Temple's bound with a proved gap for a nine-site piece of the triangular lattice in the Hubbard model

The sites, with one orbital each, lie on a triangular grid:

 1   2       3   4
   5   6   7   8
     9

The 13 nearest-neighbour bonds are 1–2, 3–4, 5–6–7–8, 1–5, 2–5, 2–6, 3–7, 3–8, 4–8, 5–9 and 6–9. The Hamiltonian is H = −t Σ hᵢⱼ + U Σ nᵢ↑nᵢ↓, where hᵢⱼ = Σσ (c†ᵢσ cⱼσ + h.c.) hops along a bond. Here t = 1 and U = 4, so energies are in units of t.

With five electrons and total spin 1/2, this finite lattice model has 1,890 multiplets, with energies E₀ ≤ E₁ ≤ …. We bound E₀ from both sides, using only products of the Hamiltonian with vectors.

Bounds are rounded outwards: lower ones (including Temple's ρ) down, and upper ones (the mean energies) up. Differences and percentages come from the printed numbers.

Temple's inequality says that a state with mean energy m and variance σ² gives E₀ ≥ m − σ²/(ρ − m), provided that m < ρ ≤ E₁. It follows from ⟨(H − E₀)(H − ρ)⟩ ≥ 0. A Ritz value for E₁ is an upper bound, so it can't serve as ρ. But the repulsion is positive, so no level Eⱼ falls as U grows, and at U = 0 all are known. The one-electron levels are −3.0845, −2.5138, −0.7396, −0.1427, 0.5969, 1, 1.3396, 1.4823 and 2.0619. Listing their occupations from the lowest up, the free doublets begin:

level | occupations | energy
E₀ | 221 | −11.9362
E₁ | 2201 | −11.3393
E₂ | 22001 | −10.5997
E₃ | 220001 | −10.1966
E₄ | 212 | −10.1620
E₅ | 2200001 | −9.8570
E₆ | 22000001 | −9.7143

The free E₁ gives ρ = −11.340, but at U = 4 the best trial state has m = −10.136241, which is above it. So start from E₆ ≥ −9.715 and raise U in steps, with the start and the steps planned from the numerical low spectrum up to the final U. Eⱼ ≥ x means that at most j levels lie below x, so finding i of them in a window under x leaves at most j − i below the window, there and at all larger U. Residuals verify each value to 10⁻⁴ (0.06 s in all, without the planning).

U | known | eigenvalues found below that | conclusion
0.2 | E₆ ≥ −9.715 | −9.72193 | E₅ ≥ −9.723
0.6 | E₅ ≥ −9.723 | −9.7519, −9.7640 | E₃ ≥ −9.765
1.45 | E₃ ≥ −9.765 | −9.7681 | E₂ ≥ −9.769
3.1 | E₂ ≥ −9.769 | −9.8062 | E₁ ≥ −9.807

So ρ = −9.807 is valid at U = 4, whereas such a chain from E₃ or E₅ is estimated to end near −10.24 or −9.95. The trial states are Lanczos vectors grown from the free ground doublet, which has Σ⟨nᵢ↑nᵢ↓⟩ = 0.0544 + 0.0708 + 2×0.0932 + 0.0460 + 0.0937 + 0.1020 + 0.0654 + 0.0374 = 0.6561, and so m ≈ −11.9362 + 4×0.6561. The tridiagonal matrix begins with −9.31, −0.88, 4.66, 0.80, 1.13 on its diagonal and 2.61, 3.17, 5.48, 4.80 beside it. Lehmann's bound is Temple's for the vector of the same Krylov space that makes it highest. Widths are shares of the 0.825 that m gains in all.

Lanczos steps | m ≥ E₀ | σ² | ρ − m | Temple | width | Lehmann | width
0 | −9.311 | 6.83 | −0.496 | no bound | – | no bound | –
1 | −10.056 | 0.753 | 0.249 | −13.1 | 369% | −12.87 | 341%
2 | −10.110 | 0.118 | 0.303 | −10.50 | 47% | −10.45 | 41%
3 | −10.123 | 0.0350 | 0.316 | −10.24 | 14% | −10.206 | 10%
4 | −10.127 | 0.0199 | 0.320 | −10.190 | 7.6% | −10.163 | 4.4%
6 | −10.1327 | 0.0107 | 0.3257 | −10.166 | 4.0% | −10.1426 | 1.2%
8 | −10.1352 | 0.00377 | 0.3282 | −10.147 | 1.4% | −10.1388 | 0.44%
10 | −10.13605 | 0.00101 | 0.32905 | −10.1392 | 0.38% | −10.1372 | 0.14%
12 | −10.13621 | 0.000176 | 0.32921 | −10.13675 | 0.065% | −10.13648 | 0.033%
15 | −10.136241 | 0.0000080 | 0.329241 | −10.136266 | 0.0030% | −10.136256 | 0.0018%

Taking E₀ ≈ −10.136241, after two steps the upper bound is off by 0.026 and Temple's by 0.36. The inequality allows the admixed states to sit at ρ, 0.329 above E₀, while their typical excitation energy σ²/(m − E₀) is 0.118/0.026 ≈ 4.5. The numerical E₁ ≈ −9.517 in place of ρ would narrow Temple's last bracket by a factor of 1.88. Temple's last bound is −10.136266, and Lehmann's best gives −10.136256 ≤ E₀ ≤ −10.136241. This doublet is nondegenerate, with the next at least 0.329241 higher.